Three particles on a line with contact forces, of masses 1, 2 and ∞

In the 1D continuum (ħ = 1), three particles with masses 1, 2 and ∞ have
H = p₁²/2 + p₂²/4 − δ(x₁₂) − δ(x₁₃) − δ(x₂₃).
E is the bottom of the spectrum, with particle 3 fixed. Here xᵢⱼ = xᵢ − xⱼ.

Final and intermediate bounds are rounded outwards (lower ones down, upper ones up). Percentage gaps come from the printed bounds.

1. Pairs. If the momentum k is conjugate to a separation x, the lowest level of ak² − gδ(x) is −g²/(4a). A sum of such terms is at least the sum of their minima, and repulsions can be dropped. If each particle splits its kinetic energy equally among its pairs, they get a = 3/8, 1/4, 1/8, and E ≥ −(1/(3/8) + 1/(1/4) + 1/(1/8))/4 = −11/3 ≥ −3.667.

2. Better shares. Each of these momenta is conjugate to its pair's separation, and is squared using p₃ as a name for −p₁ − p₂:
k₁₂ = 0.7p₁ − 0.3p₂, k₁₂² = 0.7p₁² + 0.3p₂² − 0.21p₃²
k₁₃ = 0.9p₁ − p₃/10, k₁₃² = 0.9p₁² − 0.09p₂² + p₃²/10
k₂₃ = 0.8p₂ − p₃/5, k₂₃² = −0.16p₁² + 0.8p₂² + p₃²/5
The kinetic energy is at least 0.355k₁₂² + 0.317k₁₃² + 0.214k₂₃², term by term:
p₁²: 0.7·0.355 + 0.9·0.317 − 0.16·0.214 ≤ 1/2
p₂²: 0.3·0.355 − 0.09·0.317 + 0.8·0.214 ≤ 1/4
p₃²: −0.21·0.355 + 0.1·0.317 + 0.2·0.214 ≤ 0
So E ≥ −(1/0.355 + 1/0.317 + 1/0.214)/4 ≥ −2.662.

3. Local energy. The kinks of ψ = exp(−(1/3)(2|x₁₂| + 3|x₁₃| + 6|x₂₃|)) cancel every δ. With the particles in a given order, ψ decays along each gap at a rate that sums the coefficients across it. Let Q = Σ (change of rate at a particle)²/(its mass). With rates in units of 1/3, Hψ/ψ = −(1/18)Q. Up to symmetry the orders are
123: rates 5, 9; Q = 5² + 4²/2 = 33
132: rates 5, 8; Q = 5² + 8²/2 = 57
213: rates 8, 9; Q = 8²/2 + 1² = 33
By Barta's inequality the worst order, 132, gives E ≥ −(1/18)·57 = −19/6 ≥ −3.167.

4. The same ψ as a trial state. An order's weight is its relative multiplicity (1 unless marked) over the product of its rates:
Σ weights = 1/45 + 1/40 + 1/72 = 11/180 ≤ 0.061112,
Σ weights·Q = 33/45 + 57/40 + 33/72 = 157/60 ≥ 2.6166,
so E ≤ −(1/18)·2.6166/0.061112 ≤ −2.378.

Result: −2.662 ≤ E ≤ −2.378. Relative to the trial state's total binding, 2.378, the gaps are 54.2% (equal shares), 11.9% (tuned shares) and 33.2% (local energy). Orders equivalent to 132 hold 40.9% of ψ².

The same argument bounds each pair of fragments. Their largest Q add up to one of these values, each shown for one split:
23 and 1: 6²/2 = 18
13 and 2: 3² = 9
12 and 3: 2² + 2²/2 = 6
So the break-up threshold is at least −(1/18)·18 = −1, and the cluster is bound by at least 1.378.

Second case. Three particles with masses 1, 2 and ∞ have
H = p₁²/2 + p₂²/4 − δ(x₁₂) − 3δ(x₁₃) − δ(x₂₃).

1. Pairs. If each particle splits its kinetic energy equally among its pairs, they get a = 3/8, 1/4, 1/8, and E ≥ −(1/(3/8) + 9/(1/4) + 1/(1/8))/4 = −35/3 ≥ −11.667.

2. Better shares. Each of these momenta is conjugate to its pair's separation, and is squared using p₃ as a name for −p₁ − p₂:
k₁₂ = 0.43p₁ − 0.57p₂, k₁₂² = 0.43p₁² + 0.57p₂² − 0.2451p₃²
k₁₃ = 0.9p₁ − p₃/10, k₁₃² = 0.9p₁² − 0.09p₂² + p₃²/10
k₂₃ = 0.95p₂ − p₃/20, k₂₃² = −0.0475p₁² + 0.95p₂² + p₃²/20
The kinetic energy is at least 0.223k₁₂² + 0.458k₁₃² + 0.172k₂₃², term by term:
p₁²: 0.43·0.223 + 0.9·0.458 − 0.0475·0.172 ≤ 1/2
p₂²: 0.57·0.223 − 0.09·0.458 + 0.95·0.172 ≤ 1/4
p₃²: −0.2451·0.223 + 0.1·0.458 + 0.05·0.172 ≤ 0
So E ≥ −(1/0.223 + 9/0.458 + 1/0.172)/4 ≥ −7.488.

3. Local energy. The kinks of ψ = exp(−(1/3)(2|x₁₂| + 9|x₁₃| + 6|x₂₃|)) cancel every δ. With rates in units of 1/3, Hψ/ψ = −(1/18)Q. Up to symmetry the orders are
123: rates 11, 15; Q = 11² + 4²/2 = 129
132: rates 11, 8; Q = 11² + 8²/2 = 153
213: rates 8, 15; Q = 8²/2 + 7² = 81
By Barta's inequality the worst order, 132, gives E ≥ −(1/18)·153 = −8.5.

4. The same ψ as a trial state.
Σ weights = 1/165 + 1/88 + 1/120 = 17/660 ≤ 0.025758,
Σ weights·Q = 129/165 + 153/88 + 81/120 = 703/220 ≥ 3.1954,
so E ≤ −(1/18)·3.1954/0.025758 ≤ −6.891.

Result: −7.488 ≤ E ≤ −6.891. Relative to the trial state's total binding, 6.891, the gaps are 69.3% (equal shares), 8.7% (tuned shares) and 23.3% (local energy). Orders equivalent to 132 hold 44.1% of ψ².

The same argument bounds each pair of fragments. Their largest Q add up to one of these values, each shown for one split:
23 and 1: 6²/2 = 18
13 and 2: 9² = 81
12 and 3: 2² + 2²/2 = 6
So the break-up threshold is at least −(1/18)·81 = −4.5, and the cluster is bound by at least 2.391.